Four polarized electrons on a sphere around a monopole

Four polarized electrons move on a continuous sphere of radius R = 3 bohr, pierced evenly by five flux quanta (all Landau levels, no Zeeman term). In units of R and ħ²/mR², and with kinetic momenta π, H = Σ½πᵢ² + ΣV over six pairs, with V = 3/r along the chord r. E is the lowest level with L = 4.

Bounds are rounded outwards (lower ones down, upper ones up). Gaps come from the printed numbers.

Shells l = 5/2, 7/2, 9/2, 11/2, … have energies 1.25, 4.75, 9.25, 14.75, … This symmetry first occurs in the configuration (5/2)⁴, and has 1, 3, 8, 3, 5, 14, 3, … multiplets at kinetic energies 5, 8.5, 12, 13, 15.5, 16.5, 18.5, … So r ≤ 2 gives E ≥ 5 + 6 × 1.5 = 14.

In Legendre polynomials 1/r = ΣPₖ and r = 4/3 − (4/5)P₁ − (4/21)P₂ − (4/45)P₃ − (4/77)P₄ − … By exchange symmetry and angular momentum J, that state and the first of some other symmetries have these numbers of pairs.
pair | J | ⟨1/r⟩ = ⟨P₀⟩ + ⟨P₁⟩ + … | ⟨r⟩ | L = 4 | L = 2 | L = 0
(5/2)², antisymmetric | 0 | 1 − 5/7 + 5/14 − 5/42 + 1/42 + … = 6/11 | 24/13 | 1/3 | 1/3 | 4/3
(5/2)², antisymmetric | 2 | 1 − 23/49 + 1/28 + 29/588 − 1/84 + … = 325/539 | 1700/1001 | 5/3 | 8/3 | 5/3
(5/2)², antisymmetric | 4 | 1 + 5/49 − 5/28 − 95/1764 − 1/252 + … = 4199/4851 | 1292/1001 | 4 | 3 | 3
For L = 4, first order is 5 + 3 × (0.1818 + 1.0049 + 3.4624), so E ≤ 18.948. Bazley's V ≥ Π(ΠV⁻¹Π)⁻¹Π, with Π projecting on this configuration, puts 1/⟨r⟩ for ⟨1/r⟩, giving 5 + 3 × (0.1806 + 0.9814 + 3.0991) ≈ 17.783, but the untouched levels start at 8.5, so only that much is proved.

Projecting V + c on all products under a kinetic cut leaves the others above cut − 6c. For example 1/(V + 2.4) ≈ 0.207 − 0.0726P₁ − 0.0360P₂ − 0.0212P₃ − … Against Rayleigh–Ritz there, relative to the Coulomb shift 13.5:
cut | multiplets | c | lower | upper | gap | time
12 | 4 | 0 | 12.000 | 18.612 | 49% | 40 ms
16.5 | 20 | 0 | 16.500 | 18.504 | 15% | 0.12 s
21 | 57 | 0.4 | 18.392 | 18.468 | 0.56% | 0.31 s
26.5 | 124 | 1.3 | 18.418 | 18.457 | 0.29% | 0.75 s
33 | 249 | 2.4 | 18.432 | 18.452 | 0.15% | 12 s (with set-up for all rows)
At the last cut c = 0 would give 18.425. Altogether 18.432 ≤ E ≤ 18.452. In the trial state's main configurations, the projected (and trial) state has weight 0.917 (0.914) in (5/2)⁴, 0.068 (0.070) in (5/2)³(7/2), 0.009 (0.010) in (5/2)²(7/2)², 0.002 (0.002) in (5/2)²(7/2)(9/2) and 0.002 (0.002) in (5/2)³(9/2), and its pairs average P₁ ≈ −0.173 (−0.174), P₂ ≈ −0.095 (−0.096) and P₃ ≈ −0.016 (−0.016).

The same method encloses those other symmetries' lowest levels.
symmetry | first in | first order | lowest level | against E
L = 2 | (5/2)⁴ | 5 + 3 × (0.1818 + 1.6079 + 2.5968) ≈ 18.160 | [17.815, 17.845] | 0.587 to 0.637 below
L = 0 | (5/2)⁴ | 5 + 3 × (0.7273 + 1.0049 + 2.5968) ≈ 17.987 | [17.772, 17.809] | 0.623 to 0.680 below